Two atoms in a one-dimensional trap with a point barrier

Atoms A and B of masses 4 and 1 move on a continuous line, each in a harmonic trap with ħ = ω = 1, at whose centre sits a fixed point barrier C. Pairs repel by gδ(x − x′), with g(AB) = 1, g(AC) = 3 and g(BC) = 3. E is the second level of even parity.

Bounds are rounded outwards (lower ones down, upper ones up). Gaps come from the printed numbers.

In mass-scaled coordinates this is a plane oscillator, where a pair of reduced mass μ makes a δ line of strength γ = g√μ: 1√(4/5) = 0.89443 for AB, 3√4 = 6.0000 for AC and 3√1 = 3.0000 for BC. Each ordering fills a wedge of angle φ, with cos²φ = (4/5) × 4/4² = 1/5 (63.435°) for BAC, cos²φ = (4/5) × 1/1² = 4/5 (26.565°) for ABC and φ = 90° for ACB. Free levels are 1, 3, 3, 3, 5, 5, 5, 5, …, and hard cores on all three pairs give 1 + 180°/63.435° in BAC, so 3 ≤ E ≤ 3.838.

In the free states with (2, 0), (1, 1) and (0, 2) quanta along and across AB, √π V = 0.89443 × [[1, 0, 0], [0, 0, 0], [0, 0, 1/2]] + 6.0000 × [[9/25, −0.1131, 6/25], [−0.1131, 12/25, 0.3960], [6/25, 0.3960, 33/50]] + 3.0000 × [[33/50, −0.3960, 6/25], [−0.3960, 12/25, 0.1131], [6/25, 0.1131, 9/25]] ≈ [[5.034, −1.867, 2.160], [−1.867, 4.320, 2.715], [2.160, 2.715, 5.487]], with eigenvalues 0.407, 6.576 and 7.858, so first order estimates 3 + 0.407/√π = 3.230.

Weinstein weakens each line by letting it act on only n Hermite modes. With G their free resolvent, each negative eigenvalue of 1/γ + G(ε) is a level lifted above ε. Take ε = 3.05 and the mode exp(−x²/2), which leaves 2.55 for the motion across. On one line G = Γ(−1.025)/2Γ(−0.525) = −5.57668. Between lines √π G = Σⱼ C(2j, j) 4⁻ʲ cos²ʲφ/(2j + 1 − ε):
AB and AC: −1/2.05 − (1/10)/0.05 + (3/200)/1.95 + (1/400)/3.95 + (7/16000)/5.95 + …, so the whole series gives G = −1.39885
AB and BC: −1/2.05 − (2/5)/0.05 + (6/25)/1.95 + (4/25)/3.95 + (14/125)/5.95 + …, so G = −4.67044
AC and BC: −1/2.05, so G = −0.27521.
On AB, AC and BC, 1/γ + G = [[1.11803 − 5.57668, −1.39885, −4.67044], [−1.39885, 0.16667 − 5.57668, −0.27521], [−4.67044, −0.27521, 0.33333 − 5.57668]], with eigenvalues −9.84, −5.24 and −0.028. Of four free levels under 3.05, one can stay, so E ≥ 3.05. At 3.1, [[−1.627, −0.828, −2.405], [−0.828, −2.578, −0.269], [−2.405, −0.269, −2.412]] lifts two of four, too few.

Rayleigh–Ritz with polynomials in each wedge's polar coordinates gives upper bounds. Gaps are relative to the shift from 3, about 0.232.
n | trial functions | lower | upper | gap | time
1 | hard cores | 3.05 | 3.84 | 341% | 70 ms
2 | 19 | 3.227 | 3.243 | 6.9% | 90 ms
4 | 61 | 3.23118 | 3.23175 | 0.25% | 0.12 s
8 | 127 | 3.23160 | 3.23174 | 0.060% | 0.21 s
16 | 271 | 3.231698 | 3.231734 | 0.016% | 0.53 s
32 | 433 | 3.231722 | 3.231734 | 0.0052% | 1.5 s
So 3.231722 ≤ E ≤ 3.231734. Eight modes give 3.000 without AB (whose trial ⟨V⟩ is 0.190), 3.136 without AC (whose trial ⟨V⟩ is 0.033) and 3.213 without BC (whose trial ⟨V⟩ is 0.009).

The same methods enclose the other low levels of this symmetry.
level | free | bounds (lower at n = 8) | all cores hard
lowest | 1 | [2.6687, 2.6702] | 1 + 180°/90.000° ≈ 3.000 in ACB
third | 3 | [4.5055, 4.5070] | 3 + 180°/90.000° ≈ 5.000 in ACB
fourth | 3 | [4.5932, 4.5964] | 1 + 360°/90.000° ≈ 5.000 in ACB
fifth | 5 | [5.17737, 5.17757] | 3 + 180°/63.435° ≈ 5.838 in BAC
sixth | 5 | [5.32145, 5.32158] | 1 + 360°/63.435° ≈ 6.675 in BAC

Scaling all couplings:
g(AB), g(AC), g(BC) | lower at n = 16 | upper
0.1, 0.3, 0.3 | 3.0226419 | 3.0226421
0.5, 1.5, 1.5 | 3.1130205 | 3.1130283
2, 6, 6 | 3.418989 | 3.419038
10, 30, 30 | 3.7300229 | 3.7300307